Quantum Max Cut on a graph with 8 vertices and 15 edges

On 8 qubits, hᵢⱼ = (1 − SWAPᵢⱼ)/2 projects on a singlet. Bound the top eigenvalue λ of Σ hᵢⱼ over the 15 edges 1–2, 1–3, 1–7, 2–3, 2–4, 2–5, 3–4, 3–8, 4–5, 4–6, 5–6, 5–7, 6–7, 6–8, 7–8.

Bounds are rounded outwards (lower ones down, upper ones up). Percentages come from the printed bounds, and the share of λ that the matching achieves is rounded down.

Any state's score bounds λ from below. A maximum cut, {1,4,5,8} | {2,3,6,7}, misses 2–3, 4–5, 6–7, and scores 12/2 as a product state. Singlets on the matching 1–7, 2–5, 3–8, 4–6 leave 1/4 on the other edges, and score 4 + 11/4 = 6.75.

From above, a star of d edges has Σh ≤ (d+1)/2, so the positive parts of 2⟨h⟩ − 1 form a fractional matching. Its dual, yᵢ + yⱼ ≥ 1 with y = 1/2 on every vertex, gives λ ≤ (15 + 4)/2 = 9.5.

Squares of Hermitian operators are nonnegative, and expand by h² = h and {hᵢⱼ, hᵢₖ} = (hᵢⱼ + hᵢₖ − hⱼₖ)/2. Images are under (1 8)(2 6)(3 7)(4 5).
  (2 − (h₁₂ + h₁₃ + h₁₇))² = 4 − 2(h₁₂ + h₁₃ + h₁₇) − 0.5(h₂₃ + h₂₇ + h₃₇), weight 25, 2 images
  (2 − (h₁₂ + h₂₃ + h₂₄ + h₂₅))² = 4 − 1.5(h₁₂ + h₂₃ + h₂₄ + h₂₅) − 0.5(h₁₃ + h₁₄ + h₁₅ + h₃₄ + h₃₅ + h₄₅), weight 29, 2 images
  (6 − 2(h₁₃ + h₂₃) − 3(h₃₄ + h₃₈))² = 36 − 12(h₁₃ + h₂₃) − 16.5(h₃₄ + h₃₈) − 2h₁₂ − 3(h₁₄ + h₁₈ + h₂₄ + h₂₈) − 4.5h₄₈, weight 3, 2 images
  (5 − 2(h₂₄ + h₃₄ + h₄₅) − 3h₄₆)² = 25 − 9(h₂₄ + h₃₄ + h₄₅) − 12h₄₆ − 2(h₂₃ + h₂₅ + h₃₅) − 3(h₂₆ + h₃₆ + h₅₆), weight 4, 2 images
The weighted sum is ≥ 0, with constant 2×25×4 + 2×29×4 + 2×3×36 + 2×4×25 = 848. Dropping non-edges, each coefficient of −h should reach 100:
  1–2, 6–8: 25×2 + 29×1.5 + 3×2 = 99.5, short by 0.5 each
  1–3, 7–8: 25×2 + 29×0.5 + 3×12 = 100.5
  1–7, 3–8: 25×2 + 3×16.5 = 99.5, short by 0.5 each
  2–3, 6–7: 25×0.5 + 29×1.5 + 3×12 + 4×2 = 100
  2–4, 5–6: 29×1.5 + 3×3 + 4×9 + 4×3 = 100.5
  2–5, 4–6: 29×1.5 + 4×2 + 4×12 = 99.5, short by 0.5 each
  3–4, 5–7: 29×0.5 + 3×16.5 + 4×9 = 100
  4–5: 2×29×0.5 + 2×4×9 = 101
Since h ≤ 1, λ ≤ (848 + 3)/100 = 8.51.

Diagonalization certifies 7.98204 ≤ λ ≤ 7.98205. Measured from the lower end, the stars are 19% off and these squares 6.6%. At level k of a hierarchy, a semidefinite program finds the best sum of squares of degree-k polynomials in Paulis or swaps:
  Pauli level 1 (16 moments): λ ≤ 10.5001, 32% off
  swap level 1 (130 moments): λ ≤ 8.0584, 0.96% off
  Pauli level 2 (130 moments): λ ≤ 7.9957, 0.17% off
  swap level 1 plus products of two edges (362 moments, 0.5 s): λ ≤ 7.98205, <0.001% off

Uncertified ⟨h⟩ at swap level 1 (in brackets, the top eigenstate), for one edge of each symmetry class: 0.66 (0.66) on 1–2, 0.56 (0.54) on 1–3, 0.70 (0.70) on 1–7, 0.14 (0.12) on 2–3, 0.50 (0.49) on 2–4, 0.73 (0.74) on 2–5, 0.66 (0.67) on 3–4, 0.15 (0.13) on 4–5. The relaxation puts 7.503 on the 21 pairs within {1…7}, where a total spin ≥ 1/2 allows (7 − 1)(7 + 3)/8 = 7.5. That constraint with its symmetry images gives 8.0580, closing 1% of the gap.

Total spin 4 scores 0. For each lower total spin S, the top eigenvalue, and its bound from swap level 1 with ⟨hS²⟩ = S(S+1)⟨h⟩ imposed:
  S = 3, irrep [7,1], dimension 8 − 1 = 7: 3; bound 3.120
  S = 2, irrep [6,2], dimension 28 − 8 = 20: 5.540; bound 5.643
  S = 1, irrep [5,3], dimension 56 − 28 = 28: 7.102; bound 7.276
  S = 0, irrep [4,4], dimension 70 − 56 = 14: 7.982; bound 8.055
Only S = 0 has a bound reaching λ.

By the printed squares alone, the matching achieves 6.75/8.51 ≥ 79.3% of λ.